Six spin-½ electrons on Haldane's sphere at 2l = 15 with softened Coulomb repulsion, total spin 0

N = 6 spin-½ electrons share the 16 orbitals of one Landau level on a sphere, a finite shell with l = 15/2. That is the value 2l = 3 N − 3 of Laughlin's ν = 1/3 state. With n_m the number of pairs of angular momentum 2l − m (spin triplets for odd m, singlets otherwise), and Haldane's pseudopotentials V_m as coefficients,
H = 0.2904 n₀ + 0.2604 n₁ + 0.2387 n₂ + 0.2222 n₃ + 0.2095 n₄ + 0.1995 n₅ + 0.1914 n₆ + 0.1849 n₇ + 0.1796 n₈ + 0.1753 n₉ + 0.1719 n₁₀ + 0.1691 n₁₁ + 0.167 n₁₂ + 0.1655 n₁₃ + 0.1645 n₁₄ + 0.164 n₁₅.
These are the rounded values for 1/√(r² + 9) (in units of e²/εℓ) in the n = 0 Landau level, with r the chord in magnetic lengths ℓ and radius √(15/2). There is no neutralizing background. Bound the lowest energy E with total spin S = 0.

Bounds are rounded outwards (lower ones down, upper ones up), and the certificate's constant down. Gaps come from the printed numbers.

The 16 numbers n_m ≥ 0 sum to 15, of which S(S + 1)/2 + 3N(N − 2)/8 = 9 are triplets. Spread evenly over the pair states they give 3.2225, the mean energy of all 95,200 states with S = S_z = 0. The best S = 0 vector in 11,588 occupation states (1 s) gives E ≤ 2.9968. Gaps to the upper bound are given as shares of the 0.2257 gained below that mean.

Minimizing ⟨H⟩ over mean n_m, under conditions that every state obeys, bounds E from below. The rank-k density multipole has the square G_k = 6 + 2 Σ R_k(m) n_m ≥ 0, where the 6j symbol in R_k(m) = 16(−1)^m{15/2 15/2 15−m; 15/2 15/2 k} makes it a polynomial in x = (15 − m)(16 − m)/127.5 − 1: R₁ = x, R₂ = (255 x² + 2 x − 85)/168. The spin density gives G′_k = 18 + 2 (Σ_triplet − 3 Σ_singlet) R_k n_m ≥ 0.
With G₁ alone, the minimum 2.9439 has n₅ = 9 and n₆ = 6, where R₁ ≈ −0.137, −0.294 and G₁ = 0.
With G₁ and G₂ alone, the minimum 2.9822 has n₃ ≈ 1.41, n₄ = 6, n₅ ≈ 4.71 and n₁₅ ≈ 2.88, where R₂ ≈ −0.427, −0.504, −0.479, 1.000 and G₁ = G₂ = 0.
With G₁, …, G₈ alone, the minimum 2.9825 has n₃ ≈ 1.51, n₄ = 6, n₅ ≈ 4.51, n₁₃ ≈ 1.15 and n₁₅ ≈ 1.84, where R₇ ≈ −0.226, −0.264, 0.160, 0.035, −1.000 and G₁ = G₂ = G₇ = 0.
Each row gives the bound, and the multipole that its minimum violates most (relative to its constant term), both from unrounded n_m.
conditions | E ≥ | gap | worst multipole | time
G_k, k ≤ 1 | 2.9439 | 23% | G₂ = −7.2 | 1 ms
G_k, k ≤ 2 | 2.9822 | 6.5% | G₇ = −2.1 | 2 ms
G_k, k ≤ 3 | 2.9822 | 6.5% | G₇ = −2.1 | 2 ms
G_k, k ≤ 4 | 2.9822 | 6.5% | G₇ = −2.1 | 2 ms
G_k, k ≤ 5 | 2.9822 | 6.5% | G₇ = −2.1 | 3 ms
G_k, k ≤ 6 | 2.9822 | 6.5% | G₇ = −2.1 | 3 ms
G_k, k ≤ 8 | 2.9825 | 6.3% | all ≥ 0 | 4 ms
all G_k, G′_k | 2.9825 | 6.3% | all ≥ 0 | 20 ms
Onsager's choice, subtracting the potential's own multipole expansion, gives 2.9719 (gap 11%).

A rounded certificate for the full linear program subtracts
0.0307 G₁ + 0.006 G₂ + 0.0001 G₇ + 0.0002 (triplets − 9)
from H, leaving the constant −0.219000 and pair energies ≥ 0.213400. So E ≥ 15·0.213400 − 0.219000 ≥ 2.9820. The best trial state's excess of 0.0148 over that sits, by unrounded values, in G₂ (42%), n₂ (14%), n₁ (7%), G₁ (7%), n₇ (6%) and n₉ (4%), with the other 20% in smaller terms. The unrounded certificate, which isn't printed, proves the stronger 2.9825.

For cubic O, O†O + OO† has no three-body part, so it constrains the n_m too. Its positivity for O = a†a†a† (T1: 40 blocks up to 5×5, 80 ms) leaves the bound as it is. Adding O = a†a†a (T2: 45 blocks up to 16×16, 0.2 s) gives 2.9874 (gap 4.2%). In all, 2.9874 ≤ E ≤ 2.9968, with the lower bound from the run with T2, whose own certificate isn't printed.

The mean n_m for m ≤ 9 at each optimum, and the structure factor from all the unrounded n_m (uncertified):
m | x | spread evenly | linear program | + T1, T2 | best trial
0 | 0.88 | 1.37 | 0 | 0.00 | 0.002
1 | 0.65 | 2.18 | 0 | 0.00 | 0.19
2 | 0.43 | 1.19 | 0 | 0.00 | 1.26
3 | 0.22 | 1.88 | 1.51 | 4.24 | 2.51
4 | 0.04 | 1.01 | 6.00 | 2.64 | 2.28
5 | −0.14 | 1.58 | 4.51 | 2.75 | 2.67
6 | −0.29 | 0.84 | 0 | 1.24 | 1.11
7 | −0.44 | 1.28 | 0 | 0.36 | 1.21
8 | −0.56 | 0.66 | 0 | 0.66 | 0.45
9 | −0.67 | 0.98 | 0 | 0.18 | 0.71
G_k/6 for k = 1, …, 12, linear program: 0, 0, 0.07, 3.17, 0.44, 0.75, 0, 1.99, 1.02, 1.48, 0.41, 1.32.
+ T1, T2: 0.00, 0.05, 0.44, 2.10, 1.17, 0.83, 0.66, 0.75, 0.84, 0.69, 0.96, 0.92.
Best trial: 0.01, 0.17, 0.64, 1.65, 1.04, 0.96, 0.97, 1.02, 0.98, 0.92, 0.89, 0.90.

The same conditions, spin by spin:
S | E ≥ | E ≤
0 | 2.9874 | 2.9968
1 | 2.9874 | 2.9942
2 | 2.9874 | 2.9929
3 | 2.9882 | 2.9912
No spin is excluded for the ground state. A Zeeman term −B S_z forces S = 3 when B > 0.0038.